Density-matrix conditions for an eight-site piece of the square lattice in the Hubbard model

The sites, with one orbital each, lie on a square grid:

 1   2   3
     4   5   6
         7   8

The nine nearest-neighbour bonds are 1–2–3, 4–5–6, 7–8, 2–4, 3–5, 5–7 and 6–8. The Hamiltonian is H = −t Σ hᵢⱼ + U Σ nᵢ↑nᵢ↓, where hᵢⱼ = Σσ (c†ᵢσ cⱼσ + h.c.) hops along a bond. Here t = 1 and U = 3, so energies are in units of t.

We bound E₀, the lowest energy of this finite lattice model with four electrons and any spin, by minimizing ⟨H⟩ under conditions that every two-electron density matrix obeys. The dual solutions are verified in interval arithmetic.

Bounds are rounded outwards (lower ones down, upper ones up). Gaps, gains and their percentages come from the printed numbers, and those marked ≤ are rounded up.

The one-electron levels are ±2.490, ±1.595, ±0.503 and 0 (twice), so four free electrons close a shell below a gap of 1.092. The best determinant found gives E₀ ≤ −6.5680 and a Lanczos vector of spin 0 over 784 determinants gives E₀ ≤ −7.0446, a correlation energy of 0.4766.

Averaged over spin rotations and the four permutations of the sites that preserve H, the one- and two-electron density matrices have 505 distinct entries, which fix ⟨H⟩ and are tied by ⟨Σnᵢ⟩ = 4 and ⟨c†c(Σnᵢ − 4)⟩ = 0. Condition D asks for ⟨A†A⟩ ≥ 0 for every combination A of products cc, which gives blocks of 36 singlet and 28 triplet pairs. Alone, it lets all 6 electron pairs take the ground state of two electrons with the one-body terms divided by 3. That energy is at least −1.4822 for a singlet and −1.3619 for a triplet, so E₀ ≥ 6×(−1.4822) = −8.8932. This puts 3.63 electrons in one orbital.

Q does the same for c†c†, and G for c†c less a constant, with 64 charge and 64 spin operators. T1 and T2 ask for ⟨A†A + AA†⟩ ≥ 0 with A made of ccc or of c†cc, in which three-electron terms cancel; T2 has 512 spin-½ and 224 spin-3/2 operators. Symmetry splits the blocks further.

conditions | largest block | seconds | E₀ ≥ | gap/correlation energy
DQ | 23 | 0.3 | −7.417 | 78%
DG | 38 | 0.5 | −7.0845 | 8.4%
DQG | 38 | 0.6 | −7.0735 | 6.1%
DQG + T1 | 82 | 1.1 | −7.0626 | 3.8%
DQG + T2 terms within a bond | 38 | 0.5 | −7.0735 | 6.1%
DQG + T2 terms on any two sites | 102 | 0.7 | −7.0650 | 4.3%
DQG + T1 + T2 | 252 | 10 | −7.0462 | 0.34%

The optima found violate the missing conditions by these lowest eigenvalues, for A with a unit vector of coefficients over distinct products of spin orbitals.

optimum | Q (singlet, triplet) | G (charge, spin) | T1 (spin ½, 3/2) | T2 (spin ½, 3/2)
D | −0.93, −0.93 | −0.65, −3.6 | −0.97, −0.97 | −3.6, −3.6
DQ | imposed | −0.043, −0.099 | −0.029, −0.022 | −0.11, −0.12
DG | −0.024, ≥ 0 | imposed | −0.025, ≥ 0 | −0.040, −0.012
DQG | imposed | imposed | −0.0084, ≥ 0 | −0.014, −0.0059
DQG + T1 | imposed | imposed | imposed | −0.0083, −0.0052

A most violated T2 operator at the DQG optimum has 2%, 50% and 48% of its weight on one, two and three sites. Of the 0.0273 that T1 and T2 gain together, T1 alone brings 40% and T2 within bonds 0%. Taking one block out of DQG lowers its unrounded bound by 0.383 for D's singlets, 0.124 for G's spin block, 0.011 for Q's singlets, 0.007 for D's triplets and 0.004 for G's charge block, and by under 0.001 for Q's triplets. Some of the uncertified optimal moments compare with the symmetry-averaged trial state's as follows.

moment | DQ | DQG | all five | trial state
⟨n₁⟩ | 0.307 | 0.333 | 0.331 | 0.331
⟨n₂⟩ | 0.670 | 0.674 | 0.677 | 0.678
⟨n₃⟩ | 0.442 | 0.433 | 0.433 | 0.433
⟨n₅⟩ | 0.604 | 0.606 | 0.599 | 0.599
⟨n₆⟩ | 0.498 | 0.489 | 0.492 | 0.492
⟨n₁↑n₁↓⟩ | 0.002 | 0.006 | 0.007 | 0.007
⟨n₂↑n₂↓⟩ | 0.039 | 0.066 | 0.069 | 0.069
⟨n₃↑n₃↓⟩ | 0.005 | 0.016 | 0.018 | 0.018
⟨n₅↑n₅↓⟩ | 0.025 | 0.050 | 0.053 | 0.054
⟨n₆↑n₆↓⟩ | 0.009 | 0.022 | 0.024 | 0.024
⟨h₁₂⟩ | 0.853 | 0.890 | 0.892 | 0.893
⟨h₂₃⟩ | 0.966 | 0.959 | 0.967 | 0.968
⟨h₃₅⟩ | 0.681 | 0.687 | 0.678 | 0.677
⟨h₅₆⟩ | 0.836 | 0.835 | 0.838 | 0.838
⟨h₆₈⟩ | 0.964 | 0.952 | 0.959 | 0.960
⟨S₁·S₂⟩ | −0.099 | −0.084 | −0.086 | −0.086
⟨S₂·S₃⟩ | −0.149 | −0.116 | −0.118 | −0.118
⟨S₃·S₅⟩ | −0.065 | −0.056 | −0.051 | −0.051
⟨S₅·S₆⟩ | −0.103 | −0.083 | −0.080 | −0.080
natural occupation 1 | 1.955 | 1.944 | 1.939 | 1.938
natural occupation 2 | 1.874 | 1.879 | 1.902 | 1.905
natural occupation 3 | 0.045 | 0.058 | 0.050 | 0.049
natural occupation 4 | 0.041 | 0.042 | 0.040 | 0.040

As the electron number N varies, the first three rungs give these lower bounds.

N | best determinant | trial spin | E₀ ≤ | DQ | DG | DQG | last gap/correlation energy
2 | −4.49740 | 0 | −4.65347 | −4.65348 | −4.65348 | −4.65348 | ≤0.01%
3 | −5.800 | 1/2 | −6.016 | −6.159 | −6.045 | −6.036 | 9.3%
4 | −6.5680 | 0 | −7.0446 | −7.417 | −7.0845 | −7.0735 | 6.1%
5 | −6.514 | 1/2 | −7.091 | −7.788 | −7.248 | −7.210 | 21%
6 | −5.977 | 0 | −6.594 | −7.688 | −7.011 | −6.945 | 57%